Handy–Bessis bounds for the well 0.25x⁸ − 0.25x⁶ + 2x²

A particle on the whole line has H = ½p² + V, with V = 0.25x⁸ − 0.25x⁶ + 2x² and ħ = m = 1. Bound the lowest level, E₀.

Bounds, including derived ones, are rounded outwards (lower ones down, upper ones up). Widths come from the printed numbers.

The lowest state has no node, so μₜ = ∫xᵗψ dx are the moments of a positive measure. For a test function h, (H − E)h = R with
  R = −0.5h″ + (0.25x⁸ − 0.25x⁶ + 2x² − E)h.
At E = E₀, ∫Rψ dx = 0. Taking h = xᵗ for even t gives
  0.25μₜ₊₈ − 0.25μₜ₊₆ + 2μₜ₊₂ − Eμₜ − 0.5t(t − 1)μₜ₋₂ = 0
With μ₀ = 1, in terms of E, μ₂, μ₄ and μ₆,
  μ₈ = 4E − 8μ₂ + μ₆
  μ₁₀ = 4 + 4E − 8μ₂ + 4Eμ₂ − 8μ₄ + μ₆
  μ₁₂ = 4 + 4E + 16μ₂ + 4Eμ₂ − 8μ₄ + 4Eμ₄ − 7μ₆
  μ₁₄ = 4 − 28E + 80μ₂ + 4Eμ₂ + 52μ₄ + 4Eμ₄ − 15μ₆ + 4Eμ₆
  μ₁₆ = −28 − 60E + 16E² + 144μ₂ − 60Eμ₂ + 116μ₄ + 4Eμ₄ + 89μ₆ + 8Eμ₆

Their Hankel matrix must be positive. For instance,
  μ₄μ₈ − μ₆² = 4Eμ₄ − 8μ₂μ₄ + μ₄μ₆ − μ₆² ≥ 0
  μ₆μ₁₀ − μ₈² = −16E² + 64Eμ₂ + 4μ₆ − 4Eμ₆ − 64μ₂² + 8μ₂μ₆ + 4Eμ₂μ₆ − 8μ₄μ₆ ≥ 0
Where that fails, some h has R > 0, which the integral above forbids at E₀. At E = 0.6,
  h = x⁴ − 4x² + 6
  h″ = 12x² − 8
  R = 0.25x¹² − 1.25x¹⁰ + 2.5x⁸ + 0.5x⁶ − 8.6x⁴ + 8.4x² + 0.4
R is positive, with minimum 0.40 at x = 0. As h > 0 too, the local energy E + R/h exceeds E, and E₀ > 0.6 (Barta).
At E = 1.2,
  h = x⁶ − 7x⁴ + 19x² − 18.3
  h″ = 30x⁴ − 84x² + 38
  R = 0.25x¹⁴ − 2x¹² + 6.5x¹⁰ − 7.325x⁸ − 10.625x⁶ + 31.4x⁴ − 17.4x² + 2.96
R is positive, with minimum 0.18 at x ≈ ±0.595. Here h changes sign at x ≈ ±1.45. Kept only where h < 0, so that hR < 0, the test function is a trial state of energy below E, so E₀ < 1.2.
The table has the best bounds found as more moments are used, each with an exactly checked h. Diagonalization guides the search for E. The interval's width is relative to the first excitation energy, E₁ − E₀ ≈ 2.17.

moments up to | largest parity block | E₀ | width | seconds
x⁸ | 3 | ≥ −0.1 | — | 0.02
x¹⁰ | 3 | ≥ −0.1 | — | 0.03
x¹² | 4 | ≥ 0.70 | — | 0.03
x¹⁴ | 4 | [0.70, 1.18] | 0.22 | 0.03
x¹⁶ | 5 | [0.977, 1.18] | 0.094 | 0.04
x²⁰ | 6 | [1.0191, 1.031] | 0.0055 | 0.05
x²⁴ | 7 | [1.0192, 1.02059] | 6.4×10⁻⁴ | 0.06
x²⁸ | 8 | [1.020258, 1.020344] | 4.0×10⁻⁵ | 0.08
x³² | 9 | [1.020275, 1.020309] | 1.6×10⁻⁵ | 0.09
x⁴⁰ | 11 | [1.02030247, 1.02030287] | 1.8×10⁻⁷ | 0.1

Any positive factor may multiply both the measure and the test function, which changes the recursion. With moments up to x¹⁶, and factors scaled to the diagonalized state's size:

factor | E₀ | width
exp(−0.4x²) | [1.014, 1.053] | 0.018
exp(−x²) | [1.009, 1.029] | 0.0092
exp(−3x²) | [0.95, 1.14] | 0.088
exp(−0.3x⁴) | [0.977, 1.17] | 0.089
exp(−x⁴) | ≤ 1.33 | —
exp(−2x⁴) | ≤ 1.46 | —

With the factor exp(−x²),
  R = −0.5h″ + 2xh′ + (0.25x⁸ − 0.25x⁶ + 1 − E)h
  0.25μₜ₊₈ − 0.25μₜ₊₆ + [(2t + 1) − E]μₜ − 0.5t(t − 1)μₜ₋₂ = 0
At E = 0.95,
  h = 1
  h′ = 0
  h″ = 0
  R = 0.25x⁸ − 0.25x⁶ + 0.05
R is positive, with minimum 0.024 at x ≈ ±0.866. Also h > 0, so E₀ > 0.95.
At E = 1.1,
  h = x⁴ + x² − 14
  h′ = 4x³ + 2x
  h″ = 12x² + 2
  R = 0.25x¹² − 3.75x⁸ + 3.5x⁶ + 7.9x⁴ − 2.1x² + 0.4
R is positive, with minimum 0.27 at x ≈ ±0.353. Here h changes sign at x ≈ ±1.81, so E₀ < 1.1.

moments up to | E₀ with this factor | width | seconds
x⁸ | ≥ 0.973 | — | 0.02
x¹⁰ | [0.990, 1.27] | 0.13 | 0.03
x¹² | [0.990, 1.068] | 0.036 | 0.03
x¹⁴ | [0.990, 1.029] | 0.018 | 0.04
x¹⁶ | [1.009, 1.029] | 0.0092 | 0.05
x²⁰ | [1.0192, 1.0219] | 0.0012 | 0.05
x²⁴ | [1.02004, 1.02047] | 2.0×10⁻⁴ | 0.06
x²⁸ | [1.020276, 1.020342] | 3.0×10⁻⁵ | 0.08
x³² | [1.020297, 1.0203066] | 4.4×10⁻⁶ | 0.09
x⁴⁰ | [1.02030263, 1.02030284] | 9.7×10⁻⁸ | 0.1

E₀ is concave in the coefficient of x⁸ in V, with slope ⟨x⁸⟩. The same method gives E₀ ≥ 1.0118281 at 0.21 and E₀ ≥ 1.0279395 at 0.29. The chords to E₀ ≤ 1.02030284 at 0.25 put ⟨x⁸⟩ in [0.190, 0.212], and diagonalization gives 0.200.

Perturbation theory about the oscillator 2x², whose lowest state is exp(−x²), multiplies that state by 1 + h₁ + h₂ + …, with
  h₁ = (−45x² − 30x⁴ − 16x⁶ − 16x⁸)/1024
  h₂ = (28009800x² + 18744075x⁴ + 10015740x⁶ + 4297860x⁸ + 1585248x¹⁰ + 468160x¹² + 115200x¹⁴ + 26880x¹⁶)/220200960
Its partial sums, of the terms as rounded, compare with the best bounds on E₀ as follows.

order | energy term | sum | (sum − nearer bound)/(E₁ − E₀)
0 and 1 | 1069/1024 ≈ 1.0439 | 1.0439 | 0.011
2 | ≈ −0.1272 | 0.9167 | −0.048
3 | ≈ 1.4843 | 2.4010 | 0.64
4 | ≈ −46.0969 | −43.6959 | −21

Let E* be the lowest level for odd states. With test functions x exp(−x²) h,
  R = −0.5h″ + (2x − x⁻¹)h′ + (0.25x⁸ − 0.25x⁶ + 3 − E)h
  0.25μₜ₊₈ − 0.25μₜ₊₆ + [(2t + 3) − E]μₜ − 0.5t(t + 1)μₜ₋₂ = 0
  μ₈ = −12 + 4E + μ₆
  μ₁₀ = 4E − 28μ₂ + 4Eμ₂ + μ₆
  μ₁₂ = 4E + 12μ₂ + 4Eμ₂ − 44μ₄ + 4Eμ₄ + μ₆
At E = 3.15,
  h = x⁸ − 5.4x⁶ + 2x⁴ − 7x² + 101
  h′ = 8x⁷ − 32.4x⁵ + 8x³ − 14x
  h″ = 56x⁶ − 162x⁴ + 24x² − 14
  R = 0.25x¹⁶ − 1.6x¹⁴ + 1.85x¹² − 2.25x¹⁰ + 42.85x⁸ − 125.24x⁶ + 129.1x⁴ − 46.95x² + 5.85
R is positive, with minimum 0.34 at x ≈ ±0.534. Also h > 0, so E* > 3.15.
At E = 3.3,
  h = x⁴ + x² − 14.2
  h′ = 4x³ + 2x
  h″ = 12x² + 2
  R = 0.25x¹² − 3.8x⁸ + 3.55x⁶ + 7.7x⁴ − 6.3x² + 1.26
R is positive, with minimum 0.092 at x ≈ ±0.604. Here h changes sign at x ≈ ±1.82, so E* < 3.3.
Moments up to x⁴⁰ put E* in [3.18538714, 3.1853885], and E* − E₀ in [2.16508430, 2.16508587].